Confining the equilibrium size of ¹Ag in two electrons on charges 1/3, 1/2, 1/3, 1/2 and 1/3 (centred square)

Two electrons move in the continuum around fixed point charges: X(2), X(3), X(4) and X(5) go round a square, at a distance R from X(1) at its centre. In atomic units Ĥ = h₁ + h₂ + 1/r₁₂ + C/R, with h = −∇²/2 − (1/3)/r_X(1) − (1/2)/r_X(2) − (1/3)/r_X(3) − (1/2)/r_X(4) − (1/3)/r_X(5). Here C/R is the centres' exact repulsion, so C is 2·(1/9)/1 + 2·(1/6)/1 + 4·(1/6)/1.414 + (1/9)/2 + (1/4)/2 ≈ 1.208. The point group is D2h, with X(1) at (0, 0, 0)R, X(2) at (1.00, 0, 0)R and X(3) at (0, 1.00, 0)R and the others placed by symmetry. E(R) is the lowest level in ¹Ag (totally symmetric). Where is its minimum, with the shape held fixed?

Bounds are rounded outwards (lower ones down, upper ones up), C is rounded down in the bound for small R, and each chord's constant term comes from its rounded slope. Gaps and percentages come from the printed numbers, and the gaps are rounded up.

At each size, h is replaced by certified lower bounds on its levels, and 1/r₁₂ by the smaller (Q r₁₂ Q)⁻¹ on a set Q of orbital pairs. That is Bazley's lower bound on E, and it also gives a ρ below the next level. A normalized ψ of K correlated Gaussians gives the upper bound λ, with residual r = (Ĥ − λ)ψ. For a shift c that makes Ĥ + c positive, (Ĥ − E)(Ĥ − ρ)/(Ĥ + c) ≥ 0. This weighted form of Temple's inequality puts E within the gap μ(ρ + c)/(ρ − λ) of λ, for a certified μ ≥ ⟨r|(Ĥ + c)⁻¹|r⟩, rounded up far enough to cover the rounding of λ. An uncertified scan with a small basis locates the well and guides the choice of sizes. At R = 1.66, where ρ = −0.256 and c = 1.643:

K | λ | weighted gap
8 | −0.4924 | 0.00541·1.387/0.2364 ≤ 0.0318
16 | −0.49418 | 0.00102·1.387/0.23818 ≤ 0.00594
32 | −0.49451 | 0.000208·1.387/0.23851 ≤ 0.00121
64 | −0.494582 | 2.47×10⁻⁵·1.387/0.238582 ≤ 0.000144
128 | −0.4945901 | 2.35×10⁻⁶·1.387/0.2385901 ≤ 0.0000137
256 | −0.49459082 | 3.17×10⁻⁷·1.387/0.23859082 ≤ 0.00000185

The well's lowest upper bound is U = −0.49459082, at R = 1.66. Other sizes, each with its own c, can do with fewer Gaussians where they lie well above that:

R | Bazley | ρ | K | λ | weighted gap | best lower bound L | seconds
0.6 | −0.0220 | 0.464 | 8 | 0.0021 | 0.00636·3.152/0.4619 ≤ 0.0435 | −0.0220 | 6.1
1.25 | −0.4851 | −0.170 | 32 | −0.469908 | 0.000164·1.694/0.299908 ≤ 0.000927 | −0.470835 | 7.7
1.56 | −0.5042 | −0.242 | 128 | −0.4935316 | 2.18×10⁻⁶·1.454/0.2515316 ≤ 0.0000127 | −0.4935443 | 43
1.64 | −0.5045 | −0.253 | 256 | −0.49454495 | 3.48×10⁻⁷·1.401/0.24154495 ≤ 0.00000202 | −0.49454697 | 130
1.656 | −0.5042 | −0.255 | 256 | −0.49458766 | 3.36×10⁻⁷·1.406/0.23958766 ≤ 0.00000198 | −0.49458964 | 130
1.66 | −0.5042 | −0.256 | 256 | −0.49459082 | 3.17×10⁻⁷·1.387/0.23859082 ≤ 0.00000185 | −0.49459267 | 140
1.669 | −0.5041 | −0.257 | 256 | −0.49458724 | 3.18×10⁻⁷·1.39/0.23758724 ≤ 0.00000187 | −0.49458911 | 140
1.688 | −0.5038 | −0.259 | 256 | −0.49453262 | 3.50×10⁻⁷·1.376/0.23553262 ≤ 0.00000205 | −0.49453467 | 130
1.78 | −0.5021 | −0.269 | 128 | −0.4934641 | 2.57×10⁻⁶·1.323/0.2244641 ≤ 0.0000152 | −0.4934793 | 37
2.25 | −0.4810 | −0.316 | 32 | −0.47565 | 0.000217·1.098/0.15965 ≤ 0.00150 | −0.47715 | 7.4
4.7 | −0.3649 | −0.284 | 8 | −0.3614 | 0.00469·0.66/0.0774 ≤ 0.0400 | −0.3649 | 5.8
10 | −0.2940 | −0.241 | 8 | −0.29185 | 0.000531·0.779/0.05085 ≤ 0.00814 | −0.2940 | 12

Scaling lengths by R turns R²Ĥ into a kinetic energy plus R times a fixed potential, so R²E is concave and lies above its chords. Between sizes a and b, R²(E − U) is therefore at least its own chord less |U|(R − a)(b − R). Give each size with L > U the reach w = R√((L − U)/|U|), rounded down. By Cauchy–Schwarz, E stays above U between two sizes whose reaches add up to more than the step between them:

R | L − U | w | w + next w, against the step
0.6 | 0.47259082 | 0.586 | 0.859 > 0.65
1.25 | 0.02375582 | 0.273 | 0.3447 > 0.31
1.56 | 0.00104652 | 0.0717 | 0.0871 > 0.08
1.64 | 0.00004385 | 0.0154 | 0.01795 > 0.016
1.656 | 0.00000118 | 0.00255 | —
1.66 | −0.00000185 | no reach | —
1.669 | 0.00000171 | 0.0031 | 0.021 > 0.019
1.688 | 0.00005615 | 0.0179 | 0.1022 > 0.092
1.78 | 0.00111152 | 0.0843 | 0.5063 > 0.47
2.25 | 0.01744082 | 0.422 | 2.822 > 2.45
4.7 | 0.12969082 | 2.4 | 8.76 > 5.3
10 | 0.20059082 | 6.36 | —

For small R, uniting the centres and dropping the electrons' repulsion (1s², charge 2) gives E ≥ −4 + 1.2075/R, which is at least 0.02 up to R = 0.3. Its reach there is 0.306, and 0.892 > 0.3 joins it to R = 0.6. For large R, the lowest level of h is above −0.2364 at R = 10 and never falls on stretching (Lieb and Simon), so from there on E ≥ −0.4728 > U. Over all R, then, E is lowest between R = 1.656 and 1.669 (±0.39%). The chords there, rounded down to R²E ≥ 1.36306382 − 1.64214662R and 1.36845972 − 1.64539716R, keep E above −0.4945927 and −0.4945948, so that minimum is in [−0.4945948, −0.49459082]. The minimum is between 0.24459082 and 0.2445948 below separated centres with one 1s electron on a charge 1/2 and one 1s electron on another charge 1/2 (−1/8 − 1/8 = −0.25), a depth known to ±0.00081%. Other ways of breaking up, or of changing shape, may lie lower. Bazley's bounds alone first exceed U at R = 1.25 and 2.25, going outwards.